A two-electron Si quantum dot in a magnetic field

Two electrons move in a continuous plane with ħω₀ = 5 meV of parabolic confinement and a perpendicular field of 30 T. Si is modelled by one band with m* = 0.19, dielectric constant 11.7 and |g*| = 2, taking 1 hartree = 27211.4 meV and μ_B = 0.057884 meV/T as exact. Is the ground state a singlet or a triplet?

Bounds on ε, on energies and on the fields at which levels change order are rounded outwards (lower ones down, upper ones up). Percentages come from the printed bounds.

In meV, ½ħω_c = 0.057884 × 30/0.19 = 9.139579, ħω = √(5² + 9.139579²) = 10.41786, and the effective hartree is 27211.4 × 0.19/11.7² = 37.76876. So the relative motion is p² + r²/4 + λ/r with λ = √(37.76876/10.41786) = 1.904045. If λ/r raises its lowest level of angular momentum m by ε, the energy is 10.41786(2 + m + ε) − 9.139579m, less 2 × 0.057884 × 30 = 3.47304 for the triplets of odd m. Only m ≥ 0 can win.

In the free state, Bazley gives ε ≥ min(λ/⟨r⟩, 2), and first order ε ≤ λ⟨r⟩/(2m + 1). The tangent 1/r ≥ 3/2a − r²/2a³ leaves an oscillator.
m | ⟨r⟩ | Bazley | a | tangent | first order
0 | √(π/2) | 1.519 | 1.8 | 1.5867 + 1(√0.3470 − 1), so 1.175 | 2.387
1 | (3/2)√(π/2) | 1.012 | 2.2 | 1.2982 + 2(√0.6424 − 1), so 0.901 | 1.194
2 | (15/8)√(π/2) | 0.810 | 2.6 | 1.0985 + 3(√0.7833 − 1), so 0.753 | 0.895
3 | (35/16)√(π/2) | 0.694 | 2.9 | 0.9849 + 4(√0.8439 − 1), so 0.659 | 0.746
4 | (315/128)√(π/2) | 0.617 | 3.3 | 0.8655 + 5(√0.8940 − 1), so 0.593 | 0.653

Now let f be that state times n powers of r. Rayleigh–Ritz gives upper bounds, and the inner projection λ/r ≥ λ|g⟩⟨g|r|g⟩⁻¹⟨g|, on the functions g = (free Hamiltonian − energy)f, gives lower ones.
m | at λ = 0 | simple bounds | n = 8
0 | 20.836 | [36.660, 45.704] | [38.10942, 38.10943]
1 | 18.641 | [29.183, 31.080] | [30.01029, 30.01030]
2 | 23.392 | [31.830, 32.717] | [32.32531, 32.32532]
3 | 21.198 | [28.427, 28.970] | [28.76742, 28.76743]
4 | 25.949 | [32.376, 32.752] | [32.62653, 32.62654]
The tangent at a = 3.5 puts m = 5 above 29.414 even with the Zeeman term, and rises by about 0.80 for each further m. So the ground state is the m = 3 triplet, with the m = 2 singlet 3.55788 to 3.55790 meV higher. The simple bounds already decide among the listed m.

The first five m have these energies at other fields, where a higher m may lie lower.
B (T) | ħω | λ | m = 0 | m = 1 | m = 2 | m = 3 | m = 4
0 | √(25 + 0²) = 5.000 | 2.748 | [20.878, 20.879] | [22.614, 22.615] | [26.081, 26.082] | [30.187, 30.188] | [34.590, 34.591]
7.5 | √(25 + 2.285²) = 5.497 | 2.621 | [22.548, 22.549] | [21.362, 21.363] | [23.812, 23.813] | [25.211, 25.212] | [28.663, 28.664]
15 | √(25 + 4.570²) = 6.774 | 2.361 | [26.734, 26.735] | [23.012, 23.013] | [25.089, 25.090] | [24.490, 24.491] | [27.725, 27.726]
45 | √(25 + 13.71²) = 14.59 | 1.609 | [50.466, 50.467] | [38.485, 38.486] | [41.591, 41.592] | [35.620, 35.621] | [40.643, 40.644]
60 | √(25 + 18.28²) = 18.95 | 1.412 | [62.873, 62.874] | [47.289, 47.290] | [51.420, 51.421] | [43.246, 43.247] | [49.634, 49.635]
90 | √(25 + 27.42²) = 27.87 | 1.164 | [87.264, 87.265] | [64.982, 64.983] | [71.493, 71.494] | [59.183, 59.184] | [68.547, 68.548]

These selected pairs of levels provably change order:
m | n | between (T) | width/upper end | time
0 and 1 | 2 | 3.70 and 6.10 | 39% | 0.42 s
0 and 1 | 3 | 4.3160 and 4.3173 | 0.030% | 0.24 s
0 and 1 | 4 | 4.31652 and 4.31655 | 0.00069% | 0.21 s
1 and 3 | 8 | 21.93534 and 21.93535 | 4.6×10⁻⁵% | 0.26 s